Building the Kantorovich potential of three electrons on 8 sites of a diamond lattice

A finite lattice model has three electrons, at most one per site. With coordinates in units of 1/√3, the sites are A (1,0,0), B (2,3,1), C (1,2,2), D (3,4,2), E (2,1,3), F (0,3,3), G (3,2,4), H (1,4,4). The Coulomb pair energy 36/r is rounded to w = 36, 22, 19, 14, 13, 11 at squared distances r² = 1, 8/3, 11/3, 19/3, 8, 32/3. The mean occupations are ρ = A 0.15, B 0.45, C 0.55, D 0.35, E 0.45, F 0.4, G 0.35, H 0.3. A plan is a mixture of configurations (lists of occupied sites) with these means, and V is the least mean repulsion of any plan. No quantum state with these occupations has less.

The pair energies are
   B  C  D  E  F  G  H
A 19 22 13 19 14 13 11
B    36 36 22 22 19 19
C       22 36 36 22 22
D          19 19 22 22
E             22 36 19
F                19 36
G                   22

Given any potential u on the sites, call a configuration's repulsion minus its sum of u its net energy. If c is the lowest of the 56 net energies, averaging gives V ≥ c + Σ u_i ρ_i. Start from the Hartree potential Σ_{j≠i} w_ij ρ_j, rounded: u = A 47, B 66, C 72, D 61, E 66, F 66, G 61, H 61. The lowest are BEH, BFG, DEF, with c = 60 − 66 − 66 − 61 = −133, so V ≥ −133 + 193.45 = 60.45.

If every lowest configuration has at most k electrons in a set S, but ρ(S) > k, raising u on S by δ gains δ(ρ(S) − k), until a fuller configuration ties. Each step scans many sets for an S with a large gain. It lists the configurations that are lowest, then one that ties with them soonest and its present net energy. A site written twice counts double, and is raised by 2δ.
1. S = AC has ρ = 0.7 but gets none from BEH, BFG, DEF. ACH has 2 there, at 55 − 47 − 72 − 61 = −125, so δ = 8/2 = 4. Now u = (51, 66, 76, 61, 66, 66, 61, 61), c = −133, V ≥ 63.25.
2. S = BCD has ρ = 1.35 but gets 1 from ACH, BEH, BFG, DEF. CDG has 2 there, at 66 − 76 − 61 − 61 = −132, so δ = 1. Now u = (51, 67, 77, 62, 66, 66, 61, 61), c = −134, V ≥ 63.6.
3. S = CEFGH has ρ = 2.05 but gets 2 from ACH, BEH, BFG, CDG, CDH, DEF. CGH has 3 there, at 66 − 77 − 61 − 61 = −133, so δ = 1. Now u = (51, 67, 78, 62, 67, 67, 62, 62), c = −136, V ≥ 63.65.
4. S = BCCEF has ρ = 2.4 but gets 2 from ACH, BEH, BFG, CDG, CDH, CGH, DEF. BEF has 3 there, at 66 − 67 − 67 − 67 = −135, so δ = 1. Now u = (51, 68, 80, 62, 68, 68, 62, 62), c = −138, V ≥ 64.05.

The lowest configurations can now be mixed into ρ, and such a plan attains the bound:
probability | configuration | repulsion | sum of u
0.4 | BEF | 22 + 22 + 22 = 66 | 204
0.3 | CDG | 22 + 22 + 22 = 66 | 204
0.15 | ACH | 22 + 11 + 22 = 55 | 193
0.05 | BEH | 22 + 19 + 19 = 60 | 198
0.05 | CDH | 22 + 22 + 22 = 66 | 204
0.05 | CGH | 22 + 22 + 22 = 66 | 204
Hence V = 0.4·66 + 0.3·66 + 0.15·55 + 0.05·60 + 0.05·66 + 0.05·66 = 64.05, which is 32.66 below the mean field, Σ_{i<j} w_ij ρ_i ρ_j ≈ 96.71. Relative to that 32.66, the gap was 11% initially, 2.4% after step 1, 1.4% after step 2 and 1.2% after step 3.

Other starting points would have given:
trial potential | u, rounded | lowest | V ≥ | gap
zero | 0, 0, 0, 0, 0, 0, 0, 0 | ADF, ADH, AFG, AGH | 46 | 55%
the Fermi–Amaldi potential, 2/3 of Σ_{j≠i} w_ij ρ_j | 31, 44, 48, 40, 44, 44, 40, 40 | ADF, AFG | 59.25 | 15%
the potential of ρ less the one unit of charge nearest the site (its own first) | 29, 47, 56, 40, 47, 44, 40, 40 | BEH | 61.05 | 9.2%